Quantum Max Cut on a triangulated polyhedron with 11 vertices, with weights

On 11 qubits, hᵢⱼ = (1 − SWAPᵢⱼ)/2 projects on a singlet. Bound the top eigenvalue λ of Σ w hᵢⱼ over the 27 edges:
w = 3 on 2–4, 2–6, 2–7, 3–4, 3–9, 4–6, 5–6, 5–8, 7–11, 8–9, 8–11, 9–11
w = 1 on 1–2, 1–4, 1–6, 2–3, 2–11, 3–11, 4–5, 4–9, 5–9, 6–7, 6–8, 7–8, 8–10, 9–10, 10–11

Bounds are rounded outwards (lower ones down, upper ones up). Percentages come from the printed bounds, and the share of λ that the matching achieves is rounded down.

Any state's score bounds λ from below. A maximum cut, {1,2,3,5,10,11} | {4,6,7,8,9}, misses 1–2, 2–3, 2–11, 3–11, 4–6, 4–9, 6–7, 6–8, 7–8, 8–9, 10–11, and scores 36/2 as a product state. Singlets on the matching 1–2, 3–9, 4–6, 5–8, 7–11 leave 1/4 on the other edges, and score 13 + 38/4 = 22.5.

From above, a star of d edges has Σh ≤ (d+1)/2, so the positive parts of 2⟨h⟩ − 1 form a fractional matching. Its dual, yᵢ + yⱼ ≥ w with y = 3/2 on {2…9,11} (0 elsewhere), gives λ ≤ (51 + 13.5)/2 = 32.25.

Squares of Hermitian operators are nonnegative, and expand by h² = h and {hᵢⱼ, hᵢₖ} = (hᵢⱼ + hᵢₖ − hⱼₖ)/2. Images are under the 6 symmetries generated by (2 4 6)(3 5 7)(8 11 9) and (1 10)(2 8 4 11 6 9)(3 7 5).
  (6 − 2h₁,₂ − 3(h₂,₄ + h₂,₆ + h₂,₇))² = 36 − 11h₁,₂ − 15(h₂,₄ + h₂,₆ + h₂,₇) − 3(h₁,₄ + h₁,₆ + h₁,₇) − 4.5(h₄,₆ + h₄,₇ + h₆,₇), weight 12, 6 images
  (3 − 2(h₂,₃ + h₂,₄ + h₃,₄))² = 9 − 6(h₂,₃ + h₂,₄ + h₃,₄), weight 25, 6 images
  (3 − 2(h₂,₄ + h₂,₆ + h₄,₆))² = 9 − 6(h₂,₄ + h₂,₆ + h₄,₆), weight 8, 2 images
  (3 − 2(h₂,₇ + h₂,₁₁ + h₇,₁₁))² = 9 − 6(h₂,₇ + h₂,₁₁ + h₇,₁₁), weight 47, 3 images
The weighted sum is ≥ 0, with constant 6×12×36 + 6×25×9 + 2×8×9 + 3×47×9 = 5355. Dropping non-edges, each coefficient of −h should reach 204w:
  1–2, 1–4, 1–6, 8–10, 9–10, 10–11: 12×11 + 2×12×3 = 204
  2–3, 3–11, 4–5, 5–9, 6–7, 7–8: 12×4.5 + 25×6 = 204
  2–4, 2–6, 4–6, 8–9, 8–11, 9–11: 2×12×15 + 12×4.5 + 25×6 + 8×6 = 612
  2–7, 3–4, 3–9, 5–6, 5–8, 7–11: 12×15 + 25×6 + 47×6 = 612
  2–11, 4–9, 6–8: 47×6 = 282
So λ ≤ 5355/204 = 26.25.

Diagonalization certifies 24.2144 ≤ λ ≤ 24.2145. Measured from the lower end, the stars are 33% off and these squares 8.4%. At level k of a hierarchy, a semidefinite program finds the best sum of squares of degree-k polynomials in Paulis or swaps:
  Pauli level 1 (11 moments): λ ≤ 29.5554, 22% off
  swap level 1 (181 moments, 0.1 s): λ ≤ 25.2402, 4.2% off
  Pauli level 2 (181 moments, 0.2 s): λ ≤ 24.6495, 1.8% off

Uncertified ⟨h⟩ at swap level 1 (in brackets, one of several top eigenstates, symmetrized), for one edge of each symmetry class: 0.36 (0.39) on 1–2, 0.23 (0.21) on 2–3, 0.49 (0.44) on 2–4, 0.70 (0.70) on 2–7, 0.11 (0.07) on 2–11. The relaxation puts 12.231 on the 36 pairs within {2…9,11}, where a total spin ≥ 1/2 allows (9 − 1)(9 + 3)/8 = 12. That constraint alone gives 25.0242, closing 21% of the gap.

Total spin 11/2 scores 0. For each lower total spin S, the top eigenvalue, and its bound from swap level 1 with ⟨hS²⟩ = S(S+1)⟨h⟩ imposed:
  S = 9/2, irrep [10,1], dimension 11 − 1 = 10: 8; bound 8.763
  S = 7/2, irrep [9,2], dimension 55 − 11 = 44: 15.774; bound 16.204
  S = 5/2, irrep [8,3], dimension 165 − 55 = 110: 20.716; bound 21.415
  S = 3/2, irrep [7,4], dimension 330 − 165 = 165: 23.464; bound 24.466
  S = 1/2, irrep [6,5], dimension 462 − 330 = 132: 24.214; bound 25.195
Only S = 1/2 and 3/2 have bounds reaching λ.

By the printed squares alone, the matching achieves 22.5/26.25 ≥ 85.7% of λ.